Frustrating spins 1/2 on a 7-site fragment of the face-centred cubic lattice

All 7 sites have spin s = 1/2. H = Σ J Sᵢ·Sⱼ over 12 bonds:
J = 3 on 2–4, 2–6, 3–4, 3–6
J = 1 on 1–2, 3–5, 3–7
J = x on 2–3, 4–5, 4–6, 5–7, 6–7
As x rises from 0, bound the first point x* at which the ground state's total spin changes.

Bounds are rounded outwards (lower ones down, upper ones up), and the intercepts and slopes of the states' lines are rounded up. Percentages come from the printed bounds.

Write H = A + xB. For x ≤ 0, Lieb–Mattis applies to the sublattices {1,4,5,6,7} and {2,3}, of spins 5×1/2 = 5/2 and 2×1/2 = 1, so S = 3/2. Let E be the lowest energy with S = 3/2, and F that of the other 3 sectors. Certified diagonalization (<0.1 s) gives, at x = 0:
S | multiplets | energy ≥ | slope ⟨B⟩ ≤
1/2 | 14 | −6.114 | 0.846
3/2 | 14 | −6.256 | 1.007
5/2 | 6 | −2.700 | 1.075
7/2 | 1 | 3.749 | 1.251

Split B into solvable pieces, with S(…) summing spins:
  S(4,7)·S(5,6) ≥ −1×(1 + 1) = −2
  S₂·S₃ ≥ −(1/2)×(1/2 + 1) = −0.75
So B ≥ −2 − 0.75 = −2.75. By Weyl, F ≥ −6.114 − 2.75x while E's state at x = 0 gives E ≤ −6.255 + 1.007x, so x* ≥ 0.141/3.757 ≥ 0.0375.

E and F are concave, so they lie above their chords and below their states' lines ⟨A⟩ + x⟨B⟩. The spin holds while one of E's lines is under F's chords, and has changed once one of F's lines is under E's chords. A coarse scan first finds the spin changed at x = 0.5, so start there.
x = 0.5: E ≥ −5.773 with line −6.232 + 0.922x, and F ≥ −6.198 (S = 1/2) with line −6.046 − 0.303x.
  −6.255 + 1.007x minus F's chord is −0.141 at 0 and 0.4465 at 0.5, so x* ≥ 0.5×0.141/0.5875 ≥ 0.120.
  −6.046 − 0.303x minus E's chord is 0.21 at 0 and −0.4245 at 0.5, so x* ≤ 0.5×0.21/0.6345 ≤ 0.166.
x = 0.15: E ≥ −6.107 with line −6.254 + 0.985x, and F ≥ −6.098 (S = 1/2) with line −6.057 − 0.267x.
  [0, 0.15] is safe: at worst, at 0.15, −6.106 < −6.098.
  −6.254 + 0.985x minus F's chord is −0.00825 at 0.15 and 0.4365 at 0.5, so x* ≥ 0.15 + 0.35×0.00825/0.44475 ≥ 0.1564.
  −6.057 − 0.267x minus E's chord is 0.00995 at 0.15 and −0.4175 at 0.5, so x* ≤ 0.15 + 0.35×0.00995/0.42745 ≤ 0.1582.
x = 0.159: E ≥ −6.0975 with line −6.2537 + 0.9831x, and F ≥ −6.1004 (S = 1/2) with line −6.0576 − 0.2687x.
  −6.254 + 0.985x minus F's chord is −0.00825 at 0.15 and 0.003015 at 0.159, so x* ≥ 0.15 + 0.009×0.00825/0.011265 ≥ 0.1565.
  −6.0576 − 0.2687x minus E's chord is 0.009095 at 0.15 and −0.0028233 at 0.159, so x* ≤ 0.15 + 0.009×0.009095/0.0119183 ≤ 0.1569.

So 0.1565 ≤ x* ≤ 0.1569. The width is 0.26% of the lower end, and Weyl's bound reached 24% of that end. To first order in x, S = 1/2 would cross at (−6.114 + 6.256)/(1.007 − 0.846) ≈ 0.882. Classical spins start to cant near 0.326. Further diagonalization finds a ground state with S = 1/2 at x = 0.158, 0.5, 1, 1.5, 2, 3, 5 and 10.